Where are the electrons of Ac⁵⁸⁺?

Ac⁵⁸⁺ (gallium-like actinium) has 31 electrons and a fixed nucleus, with H = Σᵢ(−½∇ᵢ² − 89/rᵢ) + W (continuum, nonrelativistic, atomic units), where W sums 1/rᵢⱼ over 465 pairs. Let n count the electrons within R of the nucleus. Bound ⟨n⟩ in an exact ground state, of energy E, for R = 0.023, 0.079, 0.13 and 0.38 bohr.

Bounds are rounded outwards (lower ones down, upper ones up). The gap and percentages come from the printed numbers.

The Hartree–Fock determinant [Ar] 3d¹⁰ 4s² 4p ²P° gives E ≤ −20997. So for any number t, a lower bound L on H + tn gives, in the ground state, t⟨n⟩ ≥ L − E ≥ L + 20997. Smearing the 31 electrons to Gaussians of width s lowers their repulsion, and their difference from a screening charge (charges q shaped like exp(−r²/a²)) has a positive Coulomb energy. Dropping that square gives Onsager's inequality W ≥ Σᵢu(rᵢ) − D, with u(r) = maxₛ[Σq erf(r/√(a² + s²))/r − 1/(√(2π)s)] and D = ΣΣqq′/√(π(a² + a′²)). That leaves independent electrons, whose lowest levels we add up. At t = 0, (q, a) = (1.6, 0.016), (5.8, 0.046), (17, 0.12), (6.6, 0.25) gives D ≤ 3394.17 (the unrounded sum of self-energies near 63.8, 292, 961, 69.5 and cross terms near 215, 254, 47.6, 866, 170, 457). At a few radii, with one term for each Gaussian and the smeared electron's self-energy last, adding the terms as rounded:

r | best s | u(r) | screened charge 89 − ru
0.01 | 0.012 | 83 + 136 + 159 + 30 − 33 = 375 | 85.3
0.02 | 0.014 | 65 + 129 + 157 + 30 − 28 = 353 | 81.9
0.05 | 0.023 | 31.6 + 96.4 + 148.7 + 29.3 − 17.3 = 288.7 | 74.6
0.1 | 0.038 | 16.0 + 57.0 + 125.6 + 28.0 − 10.5 = 216.1 | 67.4
0.2 | 0.070 | 8.0 + 29.0 + 81.5 + 23.9 − 5.7 = 136.7 | 61.7
0.5 | 0.21 | 3.20 + 11.59 + 33.88 + 12.80 − 1.90 = 59.57 | 59.2

Lower bounds on the filled levels of −½∇² − 89/r + u are 1s² −3601.95, 2s² −727.83, 2p⁶ −709.97, 3s² −268.61, 3p⁶ −260.06, 3d¹⁰ −244.04, 4s² −136.65, 4p −132.75, so E ≥ −17863.41 − 3394.17 ≥ −21258. That gap, 261 or 1.2% of the upper bound's size, gets divided by t, so t can't be small, while a large t distorts the atom.

The term tn is a barrier of radius R for t > 0, which bounds the count from below, and a well for t < 0, which bounds it from above. The screening is refitted each time. The table has the best t tried from a round series, and, if that gives information, a smaller and a larger one.

R | t | L | count
0.023 | 700 | −19887 | ≥ 1.5
0.023 | 1500 | −18466 | ≥ 1.6
0.023 | 3000 | −16301 | ≥ 1.5
0.023 | −700 | −22761 | ≤ 2.6
0.023 | −1500 | −24671 | ≤ 2.5
0.023 | −3000 | −29054 | ≤ 2.7
0.079 | 150 | −19818 | ≥ 7.8
0.079 | 300 | −18504 | ≥ 8.3
0.079 | 700 | −15841 | ≥ 7.3
0.079 | −150 | −22837 | ≤ 12.3
0.079 | −300 | −24585 | ≤ 12.0
0.079 | −700 | −30272 | ≤ 13.3
0.13 | 70 | −20143 | ≥ 12.2
0.13 | 150 | −19008 | ≥ 13.2
0.13 | 300 | −17161 | ≥ 12.7
0.13 | −70 | −22501 | ≤ 21.5
0.13 | −150 | −24063 | ≤ 20.5
0.13 | −300 | −27315 | ≤ 21.1
0.38 | 70 | −19202 | ≥ 25.6
0.38 | 150 | −16941 | ≥ 27.0
0.38 | 300 | −14391 | ≥ 22.0
0.38 | −1000 | −52162 | ≤ 31.2 (no information)

For the barrier of height 1500 and radius 0.023, (q, a) = (1.4, 0.018), (5.6, 0.049), (16.7, 0.12), (7.2, 0.25) gives D ≤ 3222.90 and, per electron, the lower bounds 1s² −2556.14, 2p⁶ −664.13, 2s² −647.87, 3s² −251.05, 3p⁶ −248.43, 3d¹⁰ −246.80, 4s² −130.50, 4p −128.51, so H + tn ≥ −15242.99 − 3222.90 ≥ −18466. Hence ⟨n⟩ ≥ (−18466 + 20997)/1500 ≥ 1.6.

For the well of depth 1500 and radius 0.023, (q, a) = (2, 0.016), (5.6, 0.041), (17.7, 0.12), (5.6, 0.25) gives D ≤ 3589.00 and, per electron, the lower bounds 1s² −4789.27, 2p⁶ −806.13, 2s² −782.32, 3p⁶ −283.02, 3s² −280.58, 3d¹⁰ −241.87, 4p³ −141.07, so H + tn ≥ −21081.15 − 3589.00 ≥ −24671. Hence ⟨n⟩ ≤ (−24671 + 20997)/(−1500) ≤ 2.5.

Taking the best rows, and that the count lies between 0 and 31:

R | subshells with ⟨r⟩ < R | determinant's count | certified count | enclosed charge 89 − ⟨n⟩
0.023 | 1s | 2.0 | 1.6 to 2.5 | 86.5 to 87.4
0.079 | 1s 2s 2p | 9.9 | 8.3 to 12.0 | 77.0 to 80.7
0.13 | 1s 2s 2p | 16.6 | 13.2 to 20.5 | 68.5 to 75.8
0.38 | 1s 2s 2p 3s 3p 3d 4s 4p | 30.0 | 27.0 to 31.0 | 58.0 to 62.0

The intervals span 45%, 37%, 44% and 13% of the determinant's counts. On average at most 4.0 electrons lie beyond 0.38 bohr.